Delsarte–Yudin and Cohn–Woo three-point bounds for 52 axes on ℝP¹¹ with the frame potential (1 − r²)⁴

N = 52 undirected axes in ℝ¹² act as classical particles. Two at an angle θ have the distance r = sin θ. The energy E sums (1 − r²)⁴ over all 1326 pairs, and E₀ is its minimum.

Bounds are rounded outwards (lower ones down, upper ones up). The percentages that pairs and triples leave or close come from the printed bounds.

With t = cos²θ, a pair has f(t) = t⁴. The zonal polynomials of ℝP¹¹ are P₁ = (12t − 1)/11, P₂ = (224t² − 84t + 3)/143, P₃ = (384t³ − 288t² + 48t − 1)/143, P₄ = (12672t⁴ − 14784t³ + 5040t² − 504t + 7)/2431, … By the addition theorem, each structure factor S_k = 1 + (1/26) Σ_pairs P_k(t) is a sum of squares. For h = Σ c_k P_k,
E = 1352 c₀ − 26 h(1) + Σ_pairs (f − h) + 26 Σ_(k≥1) c_k S_k,
so E₀ ≥ 1352 c₀ − 26 h(1) if h ≤ f and c₁, c₂, … ≥ 0.

Where should h touch f? The uniform moments are ⟨t^j⟩ = 1/12, 1/56, … If S₁ to S_m vanished, a particle's 51 partners would have Σ t^j = 52⟨t^j⟩ − 1 = 10/3, −1/14, … up to j = m. Rule m, the Gauss or Radau quadrature for these sums, puts w partners at each root t of a polynomial. As f's derivatives are nonnegative, its Hermite interpolant there is an h ≤ f. Each has c_k ≥ 0, and proves E₀ ≥ 26 Σ w f. The last column is the rule's own 1 + Σ w P_(m+1)(t), which no real configuration can make negative. All entries are calculated from the unrounded t and w.
m | polynomial | t (w) | f(t) | lower bound | S_(m+1)
1 | 153t − 10 | 0.065 (51) | 1.825×10⁻⁵ | 0.0241 | 0.45
At m = 2, the rule has a root outside (0, 1). Rule 1 has S₃ = 1.4, S₄ = 0.83, S₅ = 1.1, S₆ = 0.98, S₇ = 1.0, and nothing negative up to k = 12, so by duality those degrees add nothing.

The tangent at t = 0.07 is, to 7 decimals,
h = 0.000024 + 0.001372(t − 0.07)
= −0.000072 + 0.001372t
= 0.0000423 + 0.0012577 P₁.
Here f − h = (t − 0.07)² f⁽²⁾(ξ)/2 ≥ 0, h(1) = 0.0013 and E₀ ≥ 0.023.

Rule 1 needs equiangular axes with Σ_z (x·z)(z·y) = (13/3) x·y. Among the 50 triangles on a pair, positive minus negative products of cosines would number (7/3)/√t = 9.1269, so 29.563 would be positive, which isn't an integer. About one particle, each of its partners would see others at azimuthal cosines 0.204 (×29.563), −0.343 (×20.437), so (from the unrounded values) their structure factors on S¹⁰ would start 0, 0, 0.55, 0.43, 1.41, 1.35.

For three distinct particles x, y, z let u = x·y, v = x·z, p = y·z − uv and q = (1 − u²)(1 − v²). The zonal polynomials of the azimuths about x become Q₀ = 1, Q₁ = p, Q₂ = (11p² − q)/10, Q₃ = (13p³ − 3pq)/10, Q₄ = (65p⁴ − 26p²q + q²)/40, Q₅ = (17p⁵ − 10p³q + pq²)/8, … Averaged over triples, for i, j of the parity of k, M_k[i, j] = 50⟨u^i v^j Q_k⟩ + ⟨u^(i+j) (1 − u²)^k⟩ is positive semidefinite, by the same addition theorem, and the Gram determinant requires q ≥ p². A semidefinite program adds this up to total degree D, and interval arithmetic verifies its bound.
D | moments | nearest shells t (w) with w > 0.06, uncertified | lower bound | seconds
8 | 14 | 0.07 (51) | no gain | 0.3
12 | 33 | 0.07 (51) | no gain | 0.6
16 | 63 | 0.07 (51) | no gain | 1.5
20 | 107 | 0.07 (51) | no gain | 6.6

The best of 1000 numerical descents has, numerically, 52 inequivalent sites, with t from 0 to 0.119. Its verified energy gives 0.0241 ≤ E₀ ≤ 0.0507. Pairs alone leave 52% of the upper bound. Triples close 0% of that at D = 8, 0% at D = 12, 0% at D = 16 and 0% at D = 20, leaving 52%.